A sum of squares for the ionic Hubbard model on a star with three arms

The operator cᵢσ removes an electron of spin σ, with nᵢσ = c†ᵢσcᵢσ and nᵢ = nᵢ↑ + nᵢ↓. Summing over both spins, over all sites and over the bonds 1–2, 1–3, 1–4, H = −Σ t(c†ᵢσcⱼσ + h.c.) + Σ U nᵢ↑nᵢ↓ + Σ ε nᵢ. There are N particles. Enclose the lowest eigenvalue E₀ for
  t = 3 on 1–3 and 1 elsewhere; U = 2; ε = −1 on site 1 and 0 elsewhere; N = 4

Bounds are rounded outwards (lower ones down, upper ones up). Unless stated otherwise, percentages come from the rounded numbers as printed.

The aim is to write the energy as a constant plus squares A†A, whose means cannot be negative. H is unchanged by complex conjugation, ↑ ↔ ↓ and the site permutation (2 4). Average the ground state over the group that these generate, and write ≃ between operators that then have equal means. Then H ≃ −2n₁↑ − 8c†₁↑c₂↑ − 12c†₁↑c₃↑ + 2n₁↑n₁↓ + 4n₂↑n₂↓ + 2n₃↑n₃↓. Take
  A₁ = 10c₁↑ − 5c₂↑ − 11c₃↑ − 3c₄↑ + 2n₁↓c₁↑ + 2n₂↓c₂↑ + n₃↓c₃↑
    A₁†A₁ = 100n₁↑ + 25n₂↑ + 121n₃↑ + 9n₄↑ + 44n₁↑n₁↓ − 16n₂↑n₂↓ − 21n₃↑n₃↓ − (50c†₁↑c₂↑ + 110c†₁↑c₃↑ + 30c†₁↑c₄↑ − 55c†₂↑c₃↑ − 15c†₂↑c₄↑ − 33c†₃↑c₄↑ + 10n₁↓c†₁↑c₂↑ + 22n₁↓c†₁↑c₃↑ + 6n₁↓c†₁↑c₄↑ − 20n₂↓c†₁↑c₂↑ + 22n₂↓c†₂↑c₃↑ + 6n₂↓c†₂↑c₄↑ − 10n₃↓c†₁↑c₃↑ + 5n₃↓c†₂↑c₃↑ + 3n₃↓c†₃↑c₄↑ − 4n₁↓n₂↓c†₁↑c₂↑ − 2n₁↓n₃↓c†₁↑c₃↑ − 2n₂↓n₃↓c†₂↑c₃↑ + h.c.) ≃ 100n₁↑ + 34n₂↑ + 121n₃↑ − 160c†₁↑c₂↑ − 220c†₁↑c₃↑ + 176c†₂↑c₃↑ + 30c†₂↑c₄↑ + 44n₁↑n₁↓ − 16n₂↑n₂↓ − 21n₃↑n₃↓ − 32n₁↑c†₁↓c₂↓ − 44n₁↑c†₁↓c₃↓ + 40n₂↑c†₁↓c₂↓ − 44n₂↑c†₂↓c₃↓ − 12n₂↑c†₂↓c₄↓ + 20n₃↑c†₁↓c₃↓ − 16n₃↑c†₂↓c₃↓ + 8n₁↑n₂↑c†₁↓c₂↓ + 4n₁↑n₃↑c†₁↓c₃↓ + 4n₂↑n₃↑c†₂↓c₃↓
  A₂ = 14c†₁↑ + 5c†₂↑ + 11c†₃↑ + 3c†₄↑ − 2n₁↓c†₁↑ − 2n₂↓c†₂↑ − n₃↓c†₃↑
    A₂†A₂ = 351 − 196n₁↑ − 52n₁↓ − 25n₂↑ − 16n₂↓ − 121n₃↑ − 21n₃↓ − 9n₄↑ + 52n₁↑n₁↓ + 16n₂↑n₂↓ + 21n₃↑n₃↓ − (70c†₁↑c₂↑ + 154c†₁↑c₃↑ + 42c†₁↑c₄↑ + 55c†₂↑c₃↑ + 15c†₂↑c₄↑ + 33c†₃↑c₄↑ − 10n₁↓c†₁↑c₂↑ − 22n₁↓c†₁↑c₃↑ − 6n₁↓c†₁↑c₄↑ − 28n₂↓c†₁↑c₂↑ − 22n₂↓c†₂↑c₃↑ − 6n₂↓c†₂↑c₄↑ − 14n₃↓c†₁↑c₃↑ − 5n₃↓c†₂↑c₃↑ − 3n₃↓c†₃↑c₄↑ + 4n₁↓n₂↓c†₁↑c₂↑ + 2n₁↓n₃↓c†₁↑c₃↑ + 2n₂↓n₃↓c†₂↑c₃↑ + h.c.) ≃ 351 − 248n₁↑ − 50n₂↑ − 142n₃↑ − 224c†₁↑c₂↑ − 308c†₁↑c₃↑ − 176c†₂↑c₃↑ − 30c†₂↑c₄↑ + 52n₁↑n₁↓ + 16n₂↑n₂↓ + 21n₃↑n₃↓ + 32n₁↑c†₁↓c₂↓ + 44n₁↑c†₁↓c₃↓ + 56n₂↑c†₁↓c₂↓ + 44n₂↑c†₂↓c₃↓ + 12n₂↑c†₂↓c₄↓ + 28n₃↑c†₁↓c₃↓ + 16n₃↑c†₂↓c₃↓ − 8n₁↑n₂↑c†₁↓c₂↓ − 4n₁↑n₃↑c†₁↓c₃↓ − 4n₂↑n₃↑c†₂↓c₃↓
  A₃ = 3n₃↑ − 4c†₃↑c₁↑ + 3n₃↑n₃↓
    A₃†A₃ = 16n₁↑ + 9n₃↑ − 16n₁↑n₃↑ + 27n₃↑n₃↓ − (12c†₁↑c₃↑ + 12n₃↓c†₁↑c₃↑ + h.c.) ≃ 16n₁↑ + 9n₃↑ − 24c†₁↑c₃↑ − 16n₁↑n₃↑ + 27n₃↑n₃↓ − 24n₃↑c†₁↓c₃↓
  A₄ = c†₂↑c₁↑ − 4n₂↑n₂↓
    A₄†A₄ = n₁↑ − n₁↑n₂↑ + 16n₂↑n₂↓ − (4n₂↓c†₁↑c₂↑ + h.c.) ≃ n₁↑ − n₁↑n₂↑ + 16n₂↑n₂↓ − 8n₂↑c†₁↓c₂↓
  (Σn − 4) ≃ −4 + 2n₁↑ + 4n₂↑ + 2n₃↑, whose mean is 0
Let W = A₁†A₁ + A₂†A₂ + 2A₃†A₃ + 12A₄†A₄ + 4(Σn − 4), and compare it with the energy term by term:
operator | coefficient in W | in 48H
c†₁↑c₂↑ | −160 − 224 = −384 | −384
c†₁↑c₃↑ | −220 − 308 + 2·(−24) = −576 | −576
n₁↑n₁↓ | 44 + 52 = 96 | 96
n₂↑n₂↓ | −16 + 16 + 12·16 = 192 | 192
n₃↑n₃↓ | −21 + 21 + 2·27 = 54 | 96
n₁↑ | 100 − 248 + 2·16 + 12 + 4·2 = −96 | −96
n₂↑c†₁↓c₂↓ | 40 + 56 + 12·(−8) = 0 | 0
n₃↑c†₁↓c₃↓ | 20 + 28 + 2·(−24) = 0 | 0
n₂↑ | 34 − 50 + 4·4 = 0 | 0
c†₂↑c₃↑ | 176 − 176 = 0 | 0
c†₂↑c₄↑ | 30 − 30 = 0 | 0
n₁↑c†₁↓c₂↓ | −32 + 32 = 0 | 0
n₃↑c†₂↓c₃↓ | −16 + 16 = 0 | 0
n₃↑ | 121 − 142 + 2·9 + 4·2 = 5 | 0
n₁↑c†₁↓c₃↓ | −44 + 44 = 0 | 0
n₂↑c†₂↓c₃↓ | −44 + 44 = 0 | 0
n₂↑c†₂↓c₄↓ | −12 + 12 = 0 | 0
n₁↑n₂↑c†₁↓c₂↓ | 8 − 8 = 0 | 0
n₁↑n₃↑c†₁↓c₃↓ | 4 − 4 = 0 | 0
n₂↑n₃↑c†₂↓c₃↓ | 4 − 4 = 0 | 0
n₁↑n₃↑ | 2·(−16) = −32 | 0
n₁↑n₂↑ | 12·(−1) = −12 | 0
1 | 351 + 4·(−4) = 335 | 0
So 48H ≃ W − 335 − 5n₃↑ + 12n₁↑n₂↑ + 32n₁↑n₃↑ + 42n₃↑n₃↓. As ⟨W⟩ ≥ 0 and products of n's have means in [0, 1] and the other terms in [−½, ½], E₀ ≥ (−335 − 5)/48 = −85/12 ≥ −7.0834.

For an upper bound, take the product (unnormalized; a ket lists its sites' occupations 0, ↑, ↓ or 2, and its own creation operators stand in the order of those sites, ↑ before ↓):
  4|2↑0⟩ − |20↑⟩ − |↑20⟩ − 4|↑↑↓⟩ + |↑02⟩ + 4|↓↑↑⟩ − |02↑⟩ + 3|0↑2⟩ on sites 1, 2 and 3, with ⟨c†₁↑c₂↑⟩ = 7/61, ⟨c†₁↓c₂↓⟩ = 8/61, ⟨c†₁↑c₃↑⟩ = ⟨c†₁↓c₃↓⟩ = 29/61, ⟨n₁↑n₁↓⟩ = 17/61, ⟨n₂↑n₂↓⟩ = 2/61, ⟨n₃↑n₃↓⟩ = 10/61, ⟨n₁↑⟩ = 35/61, ⟨n₁↓⟩ = 33/61
  |↑⟩ on site 4
The blocks are created one after another. Between two of them, hopping has mean 0, and densities are independent. This gives −2·(7/61) − 2·(8/61) − 12·(29/61) = −378/61 from the hopping, 2·(17/61) + 2·(2/61) + 2·(10/61) = 58/61 from the interaction and −35/61 − 33/61 = −68/61 from the site terms. So ⟨H⟩ = −388/61 ≤ −6.3606.

Hence −7.0834 ≤ E₀ ≤ −6.3606, a gap of 12% of the energy that the trial state gains by hopping (6.197). Numerically (uncertified) E₀ ≈ −6.6338, so the lower bound has 62% of the slack. Of the unrounded lower bound's slack in the ground state, in shares rounded to add up, the squares in turn hold 16%, 1%, 8%, 12%, and the leftover terms 63%.